One electron on the bare nuclei of C₄H₅BO₂S (SMILES OB(O)c1cccs1)

The 13 nuclei of C₄H₅BO₂S are fixed by this idealized Z-matrix, in bohr and degrees:
O1
B2 O1 2.75
O3 B2 2.75 O1 120
C4 B2 2.95 O1 120 O3 180
C5 C4 2.6 B2 126 O1 0
C6 C5 2.65 C4 113 B2 180
C7 C6 2.6 C5 114 C4 0
S8 C7 3.2 C6 108 C5 0
H9 O1 1.85 B2 105 O3 −90
H10 O3 1.85 B2 105 O1 90
H11 C5 2.05 C4 124 B2 0
H12 C6 2.05 C5 123 C4 180
H13 C7 2.05 C6 126 C5 180
One nonrelativistic electron in ℝ³ has H = −½Δ − Σ Zᵢ/rᵢ in atomic units. We enclose the deepest levels of this ion, C₄H₅BO₂S⁶⁵⁺.

Bounds are rounded outwards (lower ones down, upper ones up). Percentages come from the printed numbers.

Near a nucleus Z, the other 12 attract by Φ + U₁ + U₂ + …, where the multipole Uₗ has the angular mean square (Mₗrˡ)²/(2l+1), so M₁ is the field. Its 1s level should be near e = −Z²/2 − Φ. Distances are shown rounded, but all sums use them unrounded.
S8: Φ = 8/7.90 + 5/5.42 + 8/6.14 + 6/3.16 + 2×6/4.71 + 6/3.2 + 1/8.54 + 1/6.62 + 2×1/6.70 + 1/4.71 ≈ 10.339, so e ≈ −138.339. The fields, 0.60 from C4, 0.59 from C7, 0.27 from C6, 0.27 from C5 and 8 more, combine to M₁ = 1.52; M₂ = 0.296 and M₃ = 0.092.

Cutting space into disjoint balls and their exterior, with Neumann conditions, lowers every level. For a nucleus alone in a ball of radius d, the slopes of hydrogen's regular s and p solutions at Zd give floors, in units of Z²: S (d = 0.9) has its first two levels above −0.501×256 and −0.127×256; O (d = 0.7) has no level under −0.503×64; C (d = 0.7) has no level under −0.522×36; B (d = 0.8) has no level under −0.53×25; H (d = 0.5) has no level under −3.056. In S8's ball the others attract by at most Σ Z/(distance − 0.9) ≈ 8/6.999 + 5/4.52 + 8/5.24 + 6/2.26 + 2×6/3.81 + 6/2.3 + 1/7.64 + 1/5.72 + 2×1/5.80 + 1/3.81, which rounds up to 13.2. The exterior's potential is harmonic, so it is lowest on some ball's surface. For each ball, here are that attraction, the floors under its first two levels, and the floor under the potential on its surface.
ball | others | first | second | surface
O1 | 12.2 | −44.4 | – | −23.7
B2 | 18.9 | −32.2 | – | −25.2
O3 | 12.5 | −44.7 | – | −24.0
C4 | 19.9 | −38.7 | – | −28.5
C5 | 17.3 | −36.1 | – | −25.9
C6 | 16.2 | −35.0 | – | −24.8
C7 | 16.7 | −35.5 | – | −25.3
S8 | 13.2 | −141.5 | −45.8 | −31.0
H10 (the worst H) | 15.5 | −18.6 | – | −17.5
So at most one level lies under ρ = −45.8, set by S8's second level, and the ground energy is at least −141.5, against −2178 for the united atom. The balls tried give no ρ a full hartree above the 1s levels of B, C and O, so those aren't enclosed.

With that count, Temple's lower bound lies about σ²/(−45.8 − e) under the energy of a trial function with variance σ². A plain 1s has σ² ≈ M₁²/Z² + 9M₂²/2Z⁴ + 45M₃²/Z⁶. The factor 1 + Σ Uₗ(1/(lZ²) + r/((l+1)Z)), over l ≤ L, cancels those multipoles and gains about 9M₁²/4Z⁴ + 15M₂²/2Z⁶ + 525M₃²/8Z⁸.
S8: σ² ≈ 1.52²/256 + 0.296²/14564 + 0.092²/372827 ≈ 0.0090, and with every remainder bounded it is at most 0.0090, costing 0.0090/92.5 = 9.7×10⁻⁵. Polarizing gains 7.9×10⁻⁵ + 3.9×10⁻⁸ + 1.3×10⁻¹⁰, and leaves σ² ≤ 6.5×10⁻⁶, 7.0×10⁻⁸, 4.5×10⁻⁸ for L = 1, 2, 3.

Temple's and Ritz's bounds take 0.1 s of interval arithmetic. The table has the level's enclosure without polarization, its widths before rounding as L grows, and the best enclosure.
level | near | L=0 | widths at L=1, 2, 3 | best | width/Φ
1 | S8 | [−138.339522, −138.339424] | 7×10⁻⁸, 7×10⁻¹⁰, 4×10⁻¹⁰ | [−138.339503385, −138.339503384] | 1×10⁻⁸%

To more digits S8's e is in [−138.3394246, −138.3394245], so level 1 lies between 7.87×10⁻⁵ and 7.89×10⁻⁵ below it. The balls' −141.5 was 2.3% too low.